A massless particle in a double Gaussian well: local-energy bounds for a nonlocal operator

In the continuum in three dimensions (ħ = c = 1), H = |p| + V(r), where |p| = √(−∇²) and V = −50e^(−r²) + 100e^(−4r²). Bound the lowest level E for ℓ = 0, ℓ = 1 and ℓ = 3. Gaps are relative to the binding energy.

Bounds are rounded outwards (lower ones down, upper ones up). Gaps come from the printed numbers.

Dividing out r^ℓ turns each sector into the radial problem in D = 3 + 2ℓ dimensions. The kernel of |p| is negative off the diagonal, so Barta's inequality survives: E ≥ inf L, with L = V + (|p|ψ)/ψ, for any positive ψ. Take ψ = z^h Q(z), with z = a²/(a² + r²), h = (D + 1)/2 and a polynomial Q. Since z^h is the Poisson kernel, |p| acts on it by a derivative in a, and further derivatives give |p|z^(h+j) = z^h Tⱼ(z)/a, with T₀ = 2hz − 1 and Tⱼ₊₁ = Tⱼ + [Tⱼ/2 − (1 − z)(hTⱼ + zTⱼ′)]/(h + j). For each number of terms, a is chosen anew and linear programs choose Q, which is rounded to integers, and interval arithmetic proves each infimum. The tables show L at a few radii, the Ritz upper bound from the same functions, and the gap between the two bounds.

For ℓ = 0, D = 3, and the recursion starts with T₀ = −1 + 4z, T₁ = −1/4 − 2z + 6z², T₂ = −1/8 − z/2 − 3z² + 8z³ and T₃ = −5/64 − z/4 − 3z²/4 − 4z³ + 10z⁴.
- a = 1.2 and Q = 1 give L = V + (−5 + 20z)/6 ≥ −17.4, tightest at r ≈ 0.84. This ψ has ⟨|p|⟩ = 5/4 and ⟨V⟩ ≈ −6.7568.
- a = 0.6 and Q = 5 − 14z + 10z² give L = V + (−55 + 860z − 2280z² + 1600z³)/(12Q) ≥ −16.6, tightest at r ≈ 0.84.
- a = 0.8 and Q = 54 − 669z + 3066z² − 6246z³ + 5796z⁴ − 2000z⁵ give L ≥ −15.3, tightest at r ≈ 0.86.
- With two or four terms the search removed under 15% of the error, so no bound is listed.
terms | L(0.15) | L(0.5) | L(1) | L(2) | L(5) | lower | upper | gap | lower bound's time
1 | 45.0 | −0.1 | −15.4 | −0.9 | −0.7 | −17.4 | −5.50 | 84% | 9 ms
3 | 50.9 | −6.9 | −14.8 | −0.9 | −0.8 | −16.6 | −10.59 | 43% | 0.2 s
6 | 45.8 | −13.0 | −14.5 | −0.7 | −0.01 | −15.3 | −13.67 | 12% | 3.5 s
With up to eight terms Ritz reaches −13.95, which leaves a gap of 9.6% of the binding energy, itself about 14.1.

For ℓ = 1, D = 5, and the recursion starts with T₀ = −1 + 6z, T₁ = −1/6 − 2z + 8z², T₂ = −1/16 − 3z/8 − 3z² + 10z³ and T₃ = −1/32 − 3z/20 − 3z²/5 − 4z³ + 12z⁴.
- a = 1.2 and Q = 1 give L = V + (−5 + 30z)/6 ≥ −16.3, tightest at r ≈ 0.85. This ψ has ⟨|p|⟩ = 25/12 and ⟨V⟩ ≈ −10.219.
- a = 0.6 and Q = 3 − 9z + 7z² give L = V + (−155 + 2670z − 7440z² + 5600z³)/(48Q) ≥ −15.7, tightest at r ≈ 0.85.
- a = 0.8 and Q = 61 − 736z + 3308z² − 6699z³ + 6226z⁴ − 2159z⁵ give L ≥ −14.41, tightest at r ≈ 0.88.
- With two or four terms the search removed under 15% of the error, so no bound is listed.
terms | L(0.15) | L(0.5) | L(1) | L(2) | L(5) | lower | upper | gap | lower bound's time
1 | 46.6 | 1.3 | −14.4 | −0.4 | −0.6 | −16.3 | −8.13 | 61% | 8 ms
3 | 55.0 | −5.4 | −14.0 | −0.8 | −0.9 | −15.7 | −11.12 | 34% | 0.2 s
6 | 46.18 | −9.90 | −13.80 | 0.20 | −0.02 | −14.41 | −13.20 | 9.0% | 3.6 s
With up to eight terms Ritz reaches −13.39, which leaves a gap of 7.6% of the binding energy, itself about 13.5.

For ℓ = 3, D = 9, and the recursion starts with T₀ = −1 + 10z, T₁ = −1/10 − 2z + 12z², T₂ = −1/40 − z/4 − 3z² + 14z³ and T₃ = −1/112 − z/14 − 3z²/7 − 4z³ + 16z⁴.
- a = 1 and Q = 1 give L = V + (−1 + 10z) ≥ −14, tightest at r ≈ 0.86. This ψ has ⟨|p|⟩ = 9/2 and ⟨V⟩ ≈ −13.062.
- a = 0.6 and Q = 7 − 24z + 21z² give L = V + (−205 + 4510z − 14040z² + 11760z³)/(24Q) ≥ −13.4, tightest at r ≈ 0.86.
- a = 1 and Q = 159 − 1288z + 3849z² − 5060z³ + 2694z⁴ − 314z⁵ give L ≥ −12.44, tightest at r ≈ 0.86.
- With two or four terms the search removed under 15% of the error, so no bound is listed.
terms | L(0.2) | L(0.5) | L(1) | L(2) | L(5) | lower | upper | gap | lower bound's time
1 | 45.8 | 4.8 | −12.6 | 0.1 | −0.6 | −14 | −8.56 | 46% | 10 ms
3 | 55.4 | −6.6 | −12.2 | −0.3 | −0.9 | −13.4 | −10.51 | 24% | 0.2 s
6 | 52.65 | 0.01 | −11.87 | 1.48 | 0.09 | −12.44 | −11.576 | 7.3% | 2.0 s
With up to eight terms Ritz reaches −11.766, which leaves a gap of 5.7% of the binding energy, itself about 11.8.

These bounds don't separate ℓ = 0 from ℓ = 1.